Bose–Bose mixture on the edge-centred honeycomb lattice at filling 1/2 + 1/2

Each site of the infinite edge-centred honeycomb lattice (A sites at the corners of hexagons and B sites on their edges) holds any number of bosons a and b, with n = n_a + n_b. An A site (2/5 of all) has 3 neighbours, and a B site has 2 neighbours.
H = −Σ_⟨ij⟩ K_ij + Σ u_i, with K_ij = a_i†a_j + b_i†b_j + h.c. and u = ¾n_a(n_a − 1) + (3/2)n_b(n_b − 1) + (9/4)n_a n_b.
Bound e, the lowest energy per site at mean density ⟨n_a⟩ = 1/2 and ⟨n_b⟩ = 1/2.

Bounds and percentage ranges are rounded outwards (lower ends down, upper ends up), and the tail's coefficients down. Gaps and other percentages come from the printed numbers.

Anderson's bound writes H as a sum of overlapping cluster Hamiltonians h, each at least its lowest level. A chemical potential handles the density: replacing u by v = u + 1.05n_a + 0.76n_b shifts e by 0.905. Each h conserves N = Σ n, so small N can be diagonalized (levels at or near the minimum are rounded down, to certified floors). For the tail of large N, h is bounded by a sum of one-site floors, since ±K_ij ≤ n_i + n_j, and minimizing over the composition gives u ≥ ¾n² − ¾n_a − (3/2)n_b. Of the coefficients of n_a and n_b, the lower is used for n.
A bond, from A to B, has h = −K₁₂ + (1/3)v₁ + ½v₂. On |0, ab⟩, |b, a⟩, |a, b⟩, |ab, 0⟩ it is [2.03, −1, −1, 0; −1, 467/600, 0, −1; −1, 0, 0.73, −1; 0, −1, −1, 203/150]. For N = 0…7 the lowest levels, with their (N_a, N_b), are 0, −0.685 (0, 1), −0.8554 (0, 2), −0.852 (3, 0), −0.559 (4, 0), 0.027 (5, 0), 0.907 (6, 0), 2.083 (7, 0). For whole n the floor is 0.25n² − (187/150)n ≥ n − 374/75 on A and 0.375n² − 1.37n ≥ n − 3.735 on B, so h ≥ N − 8.7217, which is at least −0.7217 from N = 8 on. So e ≥ −0.905 + 1.2 × (−0.8554) ≥ −1.932.

For the star of bonds around an A site, let h be u + 0.98n_a + 0.57n_b at the centre, plus the mean of 1.5u + 1.47n_a + 0.855n_b − 3K over its 3 neighbours. For N = 0…8 the lowest levels, with their (N_a, N_b), are 0, −1.31 (0, 1), −2.091 (0, 2), −2.479 (0, 3), −2.478 (0, 4), −2.491 (5, 0), −2.302 (6, 0), −1.897 (7, 0), −1.275 (8, 0), and none is below −0.440 from there to N = 16. For whole n the floor is 0.75n² − 3.93n ≥ 1.75n − 10.72 on the centre and 0.375n² − 1.465n ≥ 1.75n − 6.86 on each of 3 tips, so h ≥ 1.75N − 31.3, which is at least −1.55 from N = 17 on. The stars add up to H with u replaced by u + 0.98n_a + 0.57n_b, so e ≥ −0.775 + 0.4 × (−2.491) ≥ −1.772.

Trial states bound e from above. The best Gutzwiller product of one-site states that was found without phase separation has probabilities P(0), P(1), … ≈ 0.226, 0.480, 0.243, 0.047, 0.004, <0.001, … with |⟨a⟩| = 0.74 and |⟨b⟩| = 0.71 on A, and 0.302, 0.504, 0.172, 0.021, 0.001, <0.001, … with |⟨a⟩| = 0.65 and |⟨b⟩| = 0.65 on B. From its unrounded amplitudes, on-site energy 0.677 and hopping −2.261 give e ≤ −1.584. Products of clusters of 2 and 1 sites, holding 1/3 of the bonds, give −1.600. Separating the species, each at density 1, in a cluster product, gives 1/2 × (−1.84088) + 1/2 × (−1.39719), or e ≤ −1.619.

In the table, a cluster's bonds first have equal weights within a class, each with its share of its ends. Then each u, n_a, n_b and bond gets its own weight. The chemical potential is optimized for every entry. Sectors up to the listed N (lower for a row's smaller clusters) are certified one by one, on symmetric states, which hold the lowest level by Perron–Frobenius. Gaps from the reweighted bounds to −1.619 are relative to T = 2.26, the size of the hopping energy in the phase-separated state.
clusters | sites | N ≤ | states in the largest sector | e ≥ (equal) | e ≥ (reweighted) | gap | seconds
bonds | 2 | 18 | 100 | −1.930 | −1.930 | 14% | 0.7
pairs of adjacent bonds | 3, 3 | 13 | 512 | −1.819 | −1.808 | 8.4% | 3
stars | 4, 3 | 16 | 4853 | −1.793 | −1.769 | 6.6% | 7

Once averaged over the lattice's symmetries, a state has the same ⟨n⟩, ⟨u⟩ and ⟨K⟩ throughout each class, and reweighting exploits that. The optimum of the equally weighted stars has these uncertified averages:
part | averages | its best share of the class's u or K
α: 1 A site of degree 3 | ⟨n⟩ = 1.20, ⟨u⟩ = 0.76 | 0.99
β: 3 B sites of degree 1 | ⟨n⟩ = 0.92, ⟨u⟩ = 0.37 | 0.99
3 bonds α–β | ⟨K⟩ = 2.04 | 0.99
γ: 1 B site of degree 2 | ⟨n⟩ = 0.86, ⟨u⟩ = 0.45 | 0.01
δ: 2 A sites of degree 1 | ⟨n⟩ = 1.07, ⟨u⟩ = 0.71 | 0.01
2 bonds γ–δ | ⟨K⟩ = 1.79 | 0.01
After reweighting, and leaving out any cluster whose bonds get almost no weight, ⟨u⟩ = 0.80 on A sites, ⟨u⟩ = 0.40 on B sites and ⟨K⟩ = 1.94 on bonds. Leaving the weights of n, of u or of the bonds unoptimized gives −1.788, −1.785 or −1.781. With all weights free, also making equivalent sites agree on every P(n) up to n = 4 adds nothing visible. Thus −1.769 ≤ e ≤ −1.619, and the Gutzwiller bound is too high by 1.5% to 8.2% of T.

With the hopping scaled by s, using reweighted pairs of adjacent bonds:
s | e ≥ | Gutzwiller e ≤
1/4 | −0.214 | −0.085
1/2 | −0.683 | −0.509
3/4 | −1.232 | −1.029
5/4 | −2.396 | −2.156
3/2 | −2.992 | −2.739
2 | −4.193 | −3.921
As e is concave in s, the true hopping energy at s = 1 is at least (−4.193 + 1.619)/1 = −2.574 and at most (−1.619 + 0.214)/0.75 < −1.873.